A Delsarte–Yudin test of the harmonic frame {0, 1, 3, 10, 19, 27} modulo 30 as a ground state of −ln r on ℂP⁵

N = 30 pure states of a system with 6 levels act as classical particles. Unit vectors x and y have the distance r = √(1 − |⟨x,y⟩|²). The energy E sums −ln r over all 435 pairs, and E₀ is its minimum. The candidate is the states with amplitudes ω^(ja)/√6, where ω = exp(2πi/30), a runs over 0, 1, 3, 10, 19, 27, and j = 0, …, 29.

Bounds are rounded outwards (lower ones down, upper ones up). Unlike other decimals, differences from a bound (also as percentages) use its printed value, and shares of the slack are rounded so that they add up.

Among the a, the differences 1, 2, …, 15 modulo 30 occur 1, 1, 2, 1, 0, 1, 1, 1, 2, 1, 1, 1, 1, 1, 0 times. So |Σ ω^(ja)|² = 6, 4, 9, 4, 1, 1, 6, 4, 9, 9, 6, 1, 6, 4, 4 for j = 1, …, 15, and dividing by 36 gives the squared overlaps.

With t = |⟨x,y⟩|², a pair has f(t) = −½ ln(1 − t). The zonal polynomials of ℂP⁵ are P₁ = (6t − 1)/5, P₂ = (28t² − 14t + 1)/15, P₃ = (120t³ − 108t² + 24t − 1)/35, … Decimals are calculated from unrounded values, and then rounded.
t | partners n | f | P₁ | P₂ | P₃
1/36 | 6 | 0.0140854 | −1/6 | 41/972 | −23/1944
1/9 | 9 | 0.0588915 | −1/15 | −17/1215 | 121/8505
1/6 | 8 | 0.0911608 | 0 | −1/27 | 1/63
1/4 | 6 | 0.143841 | 1/10 | −1/20 | 1/280
So E/N = ½ Σ n f = 1.10343. The candidate's structure factors S_k = 1 + Σ n P_k are S₁ = 0, S₂ = 43/81, S₃ = 1367/1134, so it's a 1-design. Any configuration's S_k are sums of squares, and for h = Σ c_k P_k,
2E/N = 30c₀ − h(1) + Σ n (f − h) + Σ_(k≥1) c_k S_k.
A bound needs h ≤ f and c₁, c₂, … ≥ 0.

Interpolating f at its own 1/36, 1/36, 1/9, 1/9, 1/6, 1/6, 1/4, 1/4 gives Newton coefficients 0.0140854, 0.514286, 0.280647, 0.207333, 0.182459, 0.172582, 0.186688, 0.209168, and h = 0.0999436 + 0.582003 P₁ + 0.312364 P₂ + 0.19814 P₃ + 0.114462 P₄ + 0.0512306 P₅ + 0.0151042 P₆ + 0.00216897 P₇. It proves E₀/N ≥ 0.8114, and misses the candidate by (c₂S₂ + c₃S₃ + c₄S₄ + c₅S₅ + c₆S₆ + c₇S₇)/2 ≈ 0.292.

With S₁ = 0 the 29 partners have the mean t = 4/29, so Jensen's inequality suggests a tangent there. At t = 4/29, f = 0.07421 and f′ = 0.58, so the tangent is h = 0.0908767 + 0.483333 P₁. The slack f − h = (t − 4/29)² f⁽²⁾(ξ)/2 is nonnegative, like every derivative of f. Hence E₀/N ≥ (30c₀ − h(1))/2 ≈ (30 × 0.0908767 − 0.57421)/2, and
1.0760 ≤ E₀/N ≤ 1.1035.

These bounds differ by 0.0275, which is 7.9% of the 0.347 saved over random positions. Of the slack, 41.2% comes from t = 1/36, 3.9% from t = 1/9, 4.2% from t = 1/6 and 50.7% from t = 1/4. The candidate is not a ground state: numerical descent reaches a verified E/N ≤ 1.0769, which is below the candidate's E/N by 0.0265, or 96% of the gap. So 1.0760 ≤ E₀/N ≤ 1.0769.